Delsarte–Yudin bounds for 62 particles on the sphere S² with the soft-core repulsion 1/(1 + (r/0.6)³)

N = 62 classical particles lie on the unit sphere in ℝ³, and r is the chord between two. The energy E sums 1/(1 + (r/0.6)³) over all 1891 pairs, and E₀ is its minimum. Particles may coincide.

Bounds are rounded outwards (lower ones down, upper ones up). Gaps and the slack on the trial come from the printed bounds, and shares of the slack are rounded so that they add up.

Write 1/(1 + (r/0.6)³) as f(t), with t = x·y = 1 − r²/2. The zonal polynomials of S² are P₁ = t, P₂ = (3t² − 1)/2, P₃ = (5t³ − 3t)/2, P₄ = (35t⁴ − 30t² + 3)/8, P₅ = (63t⁵ − 70t³ + 15t)/8, … By the addition theorem, each structure factor S_k = 1 + (1/31) Σ_pairs P_k(t) is a sum of squares. For h = Σ c_k P_k,
E = 1922 c₀ − 31 h(1) + Σ_pairs (f − h) + 31 Σ_(k≥1) c_k S_k,
so E₀ ≥ 1922 c₀ − 31 h(1) if h ≤ f and c₁, c₂, … ≥ 0. Numerically f = 0.164 + 0.281 P₁ + 0.253 P₂ + 0.179 P₃ + 0.106 P₄ + 0.0521 P₅ + 0.0178 P₆ − 0.000683 P₇ − 0.00864 P₈ − 0.0106 P₉ + … The negative P₇ term rules out h = f.

Linear programs find h, and interval arithmetic proves h ≤ f. The dual optimum (uncertified) gives a particle w partners at each contact point t, and its first negative S_k shows the least degree worth trying next.
degree | t (w) with w ≥ 0.01 | f(t) | lower bound | next S_k ≤ −0.002 (k ≤ 30) | seconds
1 | −0.016 (61) | 0.069 | 131 | S₂ = −29 | 0.04
2 | −1 (15.2), 0.311 (45.8) | 0.026, 0.118 | 179.5 | S₃ = −32 | 0.05
3 | −0.585 (30.5), 0.55 (30.5) | 0.037, 0.202 | 226.1 | S₄ = −22 | 0.04
4 | −1 (6.8), −0.303 (31.2), 0.66 (23) | 0.026, 0.049, 0.278 | 251.4 | S₅ = −23 | 0.08
5 | −0.779 (16.9), −0.02 (27), 0.742 (17.1) | 0.031, 0.069, 0.368 | 269.26 | S₆ = −18 | 0.09
7 | −0.913 (7), −0.53 (16.4), 0.084 (20.3), 0.685 (15.4), 1 (1.8) | 0.028, 0.039, 0.08, 0.302, 1 | 277.102 | S₁₀ = −6.5 | 0.05
10 | −1 (1.5), −0.85 (7.2), −0.497 (15.3), 0.094 (19.9), 0.687 (15.3), 1 (1.8) | 0.026, 0.029, 0.04, 0.081, 0.304, 1 | 277.125 | S₁₁ = −8.5 | 0.09
14 | −0.975 (3.5), …, −0.058 (12), 0.168 (10.6), 0.682 (15.3), 1 (1.9) | 0.027, …, 0.066, 0.091, 0.299, 1 | 277.218 | S₂₀ = −0.24 | 0.07
30 | −0.976 (3.4), …, −0.001 (4), 0.171 (9.9), 0.682 (15.3), 1 (1.9) | 0.027, …, 0.071, 0.092, 0.299, 1 | 277.219 | – | 0.1

The best of 300 descents puts the particles on 22 sites, to within r = 0.02: 18 sites holding 3 and 4 sites holding 2. Between sites t runs from −1 to 0.817. Its S_k start 5.9×10⁻⁵, 0.00090, 0.0068, 0.0049, 0.021, 0.061, 0.79, 15, 0.70. Its verified energy gives 277.219 ≤ E₀ ≤ 277.799. Random positions average 310.15, so the correlation energy (the amount that the upper bound saves) is 32.35. Relative to the correlation energy, the gap is 454% at degree 1, 304% at 2, 160% at 3, 82% at 4, 26% at 5, 2.2% at 7, 2.1% at 10, 1.8% at 14 and 1.8% at 30.

A short certificate is exactly
h = 0.160298 + 0.2716 P₁ + 0.24035 P₂ + 0.16615 P₃ + 0.09582 P₄ + 0.04565 P₅ + 0.01655 P₆ + 0.00358 P₇,
with h ≤ f proved on 38 subintervals. It has h(1) = 0.999998 against f(1) = 1, so E₀ ≥ 277.092. Its slack on the trial is 0.707. From unrounded values, the S_k supply 29.1% of that, including S₃ (5.0%), S₄ (2.1%), S₅ (4.2%), S₆ (4.4%) and S₇ (12.4%). The table shares out the rest, assigning the trial's pairs to the nearest local minimum of f − h.
t | P₁, P₂, P₃, P₄, P₅, P₆, P₇ | f | h | pairs | share of slack
−0.913 | −0.913, 0.75, −0.533, 0.289, −0.048, −0.16, 0.312 | 0.028053 | 0.028053 | 189 | 4.1%
−0.531 | −0.531, −0.077, 0.422, −0.335, −0.018, 0.296, −0.277 | 0.038751 | 0.038741 | 452 | 4.9%
0.084 | 0.084, −0.489, −0.125, 0.349, 0.152, −0.267, −0.172 | 0.080129 | 0.080127 | 681 | 13.7%
0.685 | 0.685, 0.204, −0.224, −0.421, −0.34, −0.076, 0.195 | 0.301656 | 0.301651 | 511 | 48.2%
1 | 1, 1, 1, 1, 1, 1, 1 | 1.000000 | 0.999998 | 58 | under 0.1%

The same h gives E₀ ≥ 0.080149N² − 0.499999N for every N.
N | lower | trial's sites × occupancy | upper
60 | 258.536 | 16×3 + 6×2 | 259.366
61 | 267.734 | 17×3 + 5×2 | 268.477
62 | 277.092 | 18×3 + 4×2 | 277.799
63 | 286.611 | 19×3 + 3×2 | 287.288
64 | 296.290 | 20×3 + 2×2 | 296.916

Must particles come close? If all pairs have r ≥ r₀, h ≤ f is only needed there, and degree 30 gives E ≥ 277.266 for r₀ = 0.02, E ≥ 277.493 for r₀ = 0.05 and E ≥ 278.233 for r₀ = 0.1. The last exceeds the upper bound, so every ground state has a pair with r < 0.1.